Ground-state bootstrap of three planar rotors with cosine coupling

The angles φⱼ have period 2π, and nⱼ = −i ∂/∂φⱼ has no cut-off. H = 0.5n₁² + 2n₂² + n₃² + V, with
  V = −cos φ₁ − cos φ₃ − cos(φ₁ − φ₃) + 2 cos(φ₂ − φ₃).
Bound the ground energy E₀ on both sides.

Bounds, including derived ones, are rounded outwards (lower ones down, upper ones up). Gaps and growth factors come from the printed numbers.

The ground state is invariant under (φ₁, φ₂, φ₃) → (−φ₁, −φ₂, −φ₃). For an angle θ, write i[H, θ] = 2κm with [θ, m] = i, and V′ = i[m, V]. The stationarity of m sin tθ is the recursion 2κt⟨m cos tθ m⟩ = ⟨V′ sin tθ⟩ − ½κt³⟨cos tθ⟩. For instance, at t = 1:
  θ = φ₁: κ = 0.5, m = n₁, V′ = sin φ₁ + sin(φ₁ − φ₃)
    ⟨m cos θ m⟩ = 0.5 − 0.25⟨cos φ₁⟩ + 0.5⟨cos φ₃⟩ − 0.5⟨cos 2φ₁⟩ − 0.5⟨cos(2φ₁ − φ₃)⟩
  θ = φ₁ − φ₃: κ = 1.5, m = (n₁ − 2n₃)/3, V′ = (sin φ₁ − 2 sin φ₃ + 3 sin(φ₁ − φ₃) − 4 sin(φ₂ − φ₃))/3
    ⟨m cos θ m⟩ = (6 + 4⟨cos φ₁⟩ + 2⟨cos φ₃⟩ − 9⟨cos(φ₁ − φ₃)⟩ − 8⟨cos(φ₁ − φ₂)⟩ − 2⟨cos(2φ₁ − φ₃)⟩ − 4⟨cos(φ₁ − 2φ₃)⟩ − 6⟨cos(2φ₁ − 2φ₃)⟩ + 8⟨cos(φ₁ + φ₂ − 2φ₃)⟩)/36
  θ = φ₂ − φ₃: κ = 3, m = (2n₂ − n₃)/3, V′ = (−sin φ₃ + sin(φ₁ − φ₃) − 6 sin(φ₂ − φ₃))/3
    ⟨m cos θ m⟩ = (−6 + ⟨cos φ₂⟩ + ⟨cos(φ₁ − φ₂)⟩ − 9⟨cos(φ₂ − φ₃)⟩ − ⟨cos(φ₂ − 2φ₃)⟩ − ⟨cos(φ₁ + φ₂ − 2φ₃)⟩ + 6⟨cos(2φ₂ − 2φ₃)⟩)/36

For a real periodic F, H is the local energy ε = (H exp F)/exp F plus a positive form in the operators ∂ⱼ − ∂ⱼF. Take
  F = cos φ₁ + 0.4 cos φ₃ + 0.2 cos(φ₁ − φ₃) − 0.4 cos(φ₂ − φ₃)
  ∂₁F = −sin φ₁ − 0.2 sin(φ₁ − φ₃)
  ∂₂F = 0.4 sin(φ₂ − φ₃)
  ∂₃F = −0.4 sin φ₃ + 0.2 sin(φ₁ − φ₃) − 0.4 sin(φ₂ − φ₃)
  ε = −0.6 − 0.58 cos φ₁ + 0.16 cos φ₂ − 0.7 cos φ₃ + 0.25 cos 2φ₁ − 0.7 cos(φ₁ − φ₃) + 0.08 cos(φ₁ − φ₂) + 0.8 cos(φ₂ − φ₃) + 0.08 cos 2φ₃ + 0.1 cos(2φ₁ − φ₃) + 0.08 cos(φ₁ − 2φ₃) − 0.16 cos(φ₂ − 2φ₃) + 0.03 cos(2φ₁ − 2φ₃) − 0.08 cos(φ₁ + φ₂ − 2φ₃) + 0.24 cos(2φ₂ − 2φ₃)
A sum of squares proves ε ≥ −2.78, so E₀ ≥ −2.78.

At level L, an operator O combines products of up to L of V's exponentials, and of up to L − 1 with one nⱼ. Every state has ⟨O†O⟩ ≥ 0, and the ground state is stationary and has ⟨O†[H, O]⟩ ≥ 0 too. The least and greatest ⟨H⟩ that they allow bound E₀, by exactly checked semidefinite duals. The gap is from the lower bound to the best trial energy, relative to the energy gained from V, −E₀ ≈ 2.11.

L | operators | lower, from ⟨O†O⟩ alone | lower | upper | gap | seconds
1 | 12 | −2.50 | −2.37 | none | 0.12 | 0.1
2 | 62 | −2.149 | −2.1169 | −1.06 | 0.0039 | 6

Trial states give E₀ ≤ −1.92 (a product state) and E₀ ≤ −2.1086 (all |nⱼ| ≤ 9). With constraints left out at level 2:

restriction | lower | distance from the best trial energy grows by
no exponential multiplies an nⱼ | −2.175 | ×8.0
⟨O†[H, O]⟩ ≥ 0 only at level 1, stationarity kept | −2.146 | ×4.5
no new operator uses φ₁ | −2.125 | ×2.0
no new operator uses φ₁ − φ₃ | −2.121 | ×1.5
no new operator uses φ₂ − φ₃ | −2.25 | ×17

The constraints bound other means too. The last two columns are uncertified.

mean of | certified at level 2, with ⟨H⟩ ≤ the trial energy | an optimum of ⟨O†O⟩ ≥ 0 at level 1 | product state
cos(φ₁ − φ₃) | [0.650, 0.672] | 0.68 | 0.64
cos(φ₂ − φ₃) | [−0.572, −0.511] | −0.60 | −0.44
cos φ₁ | [0.783, 0.798] | 0.79 | 0.81
cos φ₃ | [0.716, 0.743] | 0.74 | 0.79
n₁² | [0.555, 0.588] | 0.46 | 0.60
n₁n₂ | [−0.022, −0.008] | −0.013 | 0 within 10⁻⁴
n₃² | [0.472, 0.520] | 0.37 | 0.53

O = −sin φ₁ − 0.4 sin φ₃ + 0.1 sin(φ₂ − φ₃) has zero mean, ⟨O[H, O]⟩ ≤ 0.441 and ⟨O²⟩ ≥ 0.405, so E₁ − E₀ ≤ 1.089 (diagonalization gives 0.954). Second-order perturbation theory gives −2.500, which is provably too low. The harmonic approximation min V + ½Σω, with min V ≈ −5 and ω ≈ 1.05, 1.77, 3.71, gives −1.735, which is provably too high.